The anatomy of a DQG certificate for CNBO, (8e, 8o)

The model geometry is linear, with these bond lengths in Å: B–O 1.20; B–N 1.39; C–N 1.18. H is the Coulomb Hamiltonian of 8 electrons in the 8 natural orbitals of a ¹A₁ CASSCF/def2-SVP solution, with 9 inner orbitals (9 a₁) kept full. This finite model is defined by its integrals in double precision, and its lower bounds say nothing about the continuum.

Orbitals (C2v labels; main atomic weights):
1 (b₁), 2 (b₂): π(B–O, B–N); O 2p 45%, B 2p 25%
3 (b₁), 4 (b₂): π(C–N); N 2p 45%, O 2p 30%
5 (b₁), 6 (b₂): π*(B–O, C–N); C 2p 52%, B 2p 18%
7 (b₁), 8 (b₂): π*(B–O, B–N, C–N); B 2p 46%, N 2p 18%

The determinant Φ with occupations |22220000⟩ lies at −191.7491 hartree. E is H's lowest singlet eigenvalue, in millihartree (mEh) from there, and −E will be called the correlation energy. Which spin and symmetry blocks of the D, Q and G conditions carry the lower bound, and which squares hold its slack?

Energy bounds are rounded outwards (lower ones down, upper ones up). The gaps and percentages that follow come from the printed numbers, except the channels' shares in Φ and Ψ, which are rounded to add up to 100%.

⟨H⟩ is linear in the one- and two-electron density matrices (the moments), so its minimum under conditions that every state obeys is a lower bound, here certified in interval arithmetic. The minimizing moments are called the optimum. With annihilators a, occupations n = a†a and their total N, ⟨B†B⟩ ≥ 0 for any linear combination B of monomials aa (D), a†a† (Q) or a†a (G). For aaa (T1) or a†aa (T2), the three-electron terms cancel in ⟨B†B + BB†⟩ ≥ 0. T2′ is ⟨B†B + CC†⟩ ≥ 0, where C is of type a†aa and B adds single annihilators to it. The moments are spin-invariant, and obey the sum rules ⟨X(N − 8)⟩ = ⟨XS_z⟩ = 0 for X = 1 or a†a. So the 8 electrons form 10 singlet and 18 triplet pairs, as do the 8 holes. The singlet operators are P(p,q) = (a_p↑a_q↓ + a_q↑a_p↓)/√2, P(p,p) = a_p↑a_p↓ and C(p,q) = (a†_p↑a_q↑ + a†_p↓a_q↓)/√2, and the triplets are represented by R(p,q) = a_p↑a_q↑ and M(p,q) = a†_p↑a_q↓. Each condition thus splits into a singlet and a triplet channel, which are matrices with a row for each operator.

Full CI (900 ¹A₁ functions) gives a state Ψ with the leading weights |22220000⟩ 0.917, |22111100⟩ 0.0084, |12121010⟩ 0.0083, |21210101⟩ 0.0083, |22022000⟩ 0.0052, |22200200⟩ 0.0052 and occupations 1.962, 1.962, 1.952, 1.952, 0.049, 0.049, 0.037, 0.037. Ψ proves E ≤ −134.874 and is numerically exact, so a lower bound's gap to that is its own slack. DQG gives E ≥ −144.64 in 0.4 s, a gap of 9.766 mEh, or 7.2% of the correlation energy.

The multipliers found write H − L = Σ w B†B, with L the bound and w ≥ 0 in mEh, up to the sum rules and the spin average. So in Φ the squares add up to −L = 144.64 mEh. These are the largest, with the leading terms of each normalized B (all such details are uncertified).
block | terms of B that annihilate Φ | its other terms | w | ⟨B†B⟩ in Φ | product
G singlet A₁ | 0.43 C(3,5) + 0.43 C(4,6) − 0.36 C(3,7) + … | 0.11 C(5,3) + 0.11 C(6,4) − 0.09 C(7,3) + 0.09 C(8,4) + 0.09 C(5,1) + … | 904 | 0.059 | 53.3
G singlet A₁ | 0.31 C(1,3) + 0.31 C(2,4) − 0.30 C(5,7) + … | −0.09 C(1,1) − 0.09 C(2,2) + 0.09 C(3,3) + 0.09 C(4,4) − 0.06 C(7,3) + … | 1852 | 0.019 | 35.2
G singlet A₁ | 0.50 C(1,7) − 0.50 C(2,8) + 0.24 C(1,5) + … | 0.10 C(7,1) − 0.10 C(8,2) − 0.08 C(3,3) − 0.08 C(4,4) + 0.08 C(1,1) + … | 659 | 0.036 | 23.7
G triplet A₁ | 0.48 M(3,7) − 0.48 M(4,8) − 0.41 M(1,5) + … | 0.06 M(5,1) + 0.06 M(6,2) − 0.06 M(7,3) + 0.06 M(8,4) + 0.04 M(7,1) + … | 363 | 0.017 | 6.17
That is 82% of the sum.

In Ψ they add up to the gap, and the bound would be exact if every B annihilated Ψ. These are the largest there.
block | terms of B that annihilate Φ | its other terms | w | ⟨B†B⟩ in Ψ | product
G singlet A₁ | 0.50 C(1,7) − 0.50 C(2,8) + 0.24 C(1,5) + … | 0.10 C(7,1) − 0.10 C(8,2) − 0.08 C(3,3) − 0.08 C(4,4) + 0.08 C(1,1) + … | 659 | 0.0020 | 1.32
G singlet A₁ | 0.43 C(3,5) + 0.43 C(4,6) − 0.36 C(3,7) + … | 0.11 C(5,3) + 0.11 C(6,4) − 0.09 C(7,3) + 0.09 C(8,4) + 0.09 C(5,1) + … | 904 | 0.0013 | 1.18
G singlet A₁ | 0.31 C(1,3) + 0.31 C(2,4) − 0.30 C(5,7) + … | −0.09 C(1,1) − 0.09 C(2,2) + 0.09 C(3,3) + 0.09 C(4,4) − 0.06 C(7,3) + … | 1852 | 0.00058 | 1.07
G singlet A₁ | 0.41 C(5,7) − 0.41 C(6,8) − 0.31 C(7,5) + … | −0.05 C(5,3) − 0.05 C(6,4) − 0.03 C(7,3) + 0.03 C(8,4) − 0.02 C(7,1) + … | 62.1 | 0.017 | 1.06
That is 47% of the sum.

Each channel's share of those two sums, over all its squares before rounding, and the bound without it:
channel | rows | in Φ | in Ψ | E ≥ without it | factor on the gap
D singlet | 36 | 5% | 5% | −146.82 | ×1.22
D triplet | 28 | < 1% | 5% | −145.44 | ×1.08
Q singlet | 36 | 6% | 5% | −146.89 | ×1.23
Q triplet | 28 | 1% | 3% | −145.08 | ×1.05
G singlet | 64 | 78% | 71% | −1693 | ×160
G triplet | 64 | 10% | 11% | −152.71 | ×1.83

Without the G singlet, the optimum violates G, for example on orbitals 1 [π(B–O, B–N)], 3 [π(C–N)], 6 [π*(B–O, C–N)] and 8 [π*(B–O, B–N, C–N)]. Take B₁ = a†₈↑a₆↑, B₂ = a†₃↓a₁↓ and B₃ = a†₁↑a₃↑.
rounded mean of | Ψ | optimum
B₁†B₁ = n₆↑(1−n₈↑) = n₆↑ − n₆↑n₈↑ | 0.024 | 0.246
B₂†B₂ = n₁↓(1−n₃↓) = n₁↓ − n₁↓n₃↓ | 0.024 | 0.212
B₃†B₃ = (1−n₁↑)n₃↑ = n₃↑ − n₁↑n₃↑ | 0.018 | 0.161
B₁†B₂ = a†₆↑a₈↑a†₃↓a₁↓ = a†₃↓a†₆↑a₈↑a₁↓ | −0.002 | −0.138
B₁†B₃ = a†₆↑a₈↑a†₁↑a₃↑ = a†₁↑a†₆↑a₈↑a₃↑ | −0.002 | −0.274
B₂†B₃ = a†₁↓a₃↓a†₁↑a₃↑ = a†₁↑a†₁↓a₃↓a₃↑ | 0.006 | −0.260
For B = B₁ + B₂ + B₃, the last column gives ⟨B†B⟩ = 0.246 + 0.212 + 0.161 − 2×0.138 − 2×0.274 − 2×0.260 = −0.725, against 0.070 in Ψ.

Without the G triplet, the optimum violates G, for example on orbitals 1, 2 [π(B–O, B–N)] and 3, 4 [π(C–N)]. Take B₁ = a†₃↑a₁↓, B₂ = a†₂↑a₄↓ and B₃ = a†₁↑a₃↓.
rounded mean of | Ψ | optimum
B₁†B₁ = n₁↓(1−n₃↑) = n₁↓ − n₁↓n₃↑ | 0.0189 | 0.0106
B₂†B₂ = (1−n₂↑)n₄↓ = n₄↓ − n₂↑n₄↓ | 0.0137 | 0.0077
B₃†B₃ = (1−n₁↑)n₃↓ = n₃↓ − n₁↑n₃↓ | 0.0137 | 0.0077
B₁†B₂ = a†₁↓a₃↑a†₂↑a₄↓ = a†₁↓a†₂↑a₄↓a₃↑ | −0.0013 | −0.0063
B₁†B₃ = a†₁↓a₃↑a†₁↑a₃↓ = −a†₁↑a†₁↓a₃↓a₃↑ | −0.0056 | −0.0091
B₂†B₃ = a†₄↓a₂↑a†₁↑a₃↓ = −a†₁↑a†₄↓a₃↓a₂↑ | −0.0012 | −0.0059
For B = B₁ + B₂ + B₃, the last column gives ⟨B†B⟩ = 0.0106 + 0.0077 + 0.0077 − 2×0.0063 − 2×0.0091 − 2×0.0059 = −0.0166, against 0.0301 in Ψ.

Without the Q singlet, the optimum violates Q, for example on orbitals 3 [π(C–N)], 5 [π*(B–O, C–N)] and 7 [π*(B–O, B–N, C–N)]. Take B₁ = a†₇↑a†₇↓, B₂ = a†₅↑a†₅↓ and B₃ = a†₃↑a†₃↓.
rounded mean of | Ψ | optimum
B₁†B₁ = (1−n₇↑)(1−n₇↓) = 1 − n₇↑ − n₇↓ + n₇↑n₇↓ | 0.9683 | 0.9692
B₂†B₂ = (1−n₅↑)(1−n₅↓) = 1 − n₅↑ − n₅↓ + n₅↑n₅↓ | 0.9600 | 0.9589
B₃†B₃ = (1−n₃↑)(1−n₃↓) = 1 − n₃↑ − n₃↓ + n₃↑n₃↓ | 0.0090 | 0.0103
B₁†B₂ = a₇↓a₇↑a†₅↑a†₅↓ = a†₅↑a†₅↓a₇↓a₇↑ | 0.0058 | 0.0076
B₁†B₃ = a₇↓a₇↑a†₃↑a†₃↓ = a†₃↑a†₃↓a₇↓a₇↑ | −0.0486 | −0.0678
B₂†B₃ = a₅↓a₅↑a†₃↑a†₃↓ = a†₃↑a†₃↓a₅↓a₅↑ | −0.0729 | −0.0832
For B = B₁ + B₂ + 11B₃, the last column gives ⟨B†B⟩ = 0.9692 + 0.9589 + 121×0.0103 + 2×0.0076 − 22×0.0678 − 22×0.0832 = −0.1324, against 0.3559 in Ψ.

Without the D singlet, the optimum violates D, for example on orbitals 3 [π(C–N)] and 5 [π*(B–O, C–N)]. Take B₁ = a₃↓a₃↑ and B₂ = a₅↓a₅↑.
rounded mean of | Ψ | optimum
B₁†B₁ = n₃↑n₃↓ | 0.9607 | 0.9607
B₂†B₂ = n₅↑n₅↓ | 0.0089 | 0.0050
B₁†B₂ = a†₃↑a†₃↓a₅↓a₅↑ | −0.0729 | −0.0850
In the last column the cross term's size exceeds the Cauchy–Schwarz limit √(0.9607×0.0050) = 0.0693. For B = B₁ + 9B₂, ⟨B†B⟩ = 0.9607 + 81×0.0050 − 18×0.0850 = −0.1643, against 0.3694 in Ψ.

Without the D triplet, the optimum violates D, for example on orbitals 3, 4 [π(C–N)] and 5, 6 [π*(B–O, C–N)]. Take B₁ = a₄↑a₃↑ and B₂ = a₆↑a₅↑.
rounded mean of | Ψ | optimum
B₁†B₁ = n₃↑n₄↑ | 0.9547 | 0.9553
B₂†B₂ = n₅↑n₆↑ | 0.0031 | 0.0013
B₁†B₂ = a†₃↑a†₄↑a₆↑a₅↑ | −0.0384 | −0.0569
In the last column the cross term's size exceeds the Cauchy–Schwarz limit √(0.9553×0.0013) = 0.0352. For B = B₁ + 12B₂, ⟨B†B⟩ = 0.9553 + 144×0.0013 − 24×0.0569 = −0.2231, against 0.4795 in Ψ.

Dropping a single symmetry block of G gives these lower bounds, and factors on the gap.
symmetry | rows | singlet | triplet
A₁ | 32 | −1693 (×160) | −152.39 (×1.79)
A₂ | 32 | −152.15 (×1.77) | −145.33 (×1.07)

Adding three-index channels to DQG, one at a time:
added | rows | E ≥ | gap closed | seconds
T1 doublet | 168 | −140.21 | 45% | 0.8
T1 quartet | 56 | −142.72 | 20% | 0.5
T2′ doublet | 520 | −135.900 | 89% | 4.2
T2′ quartet | 224 | −139.84 | 49% | 0.8
all four | 968 | −135.900 | 89% | 5.9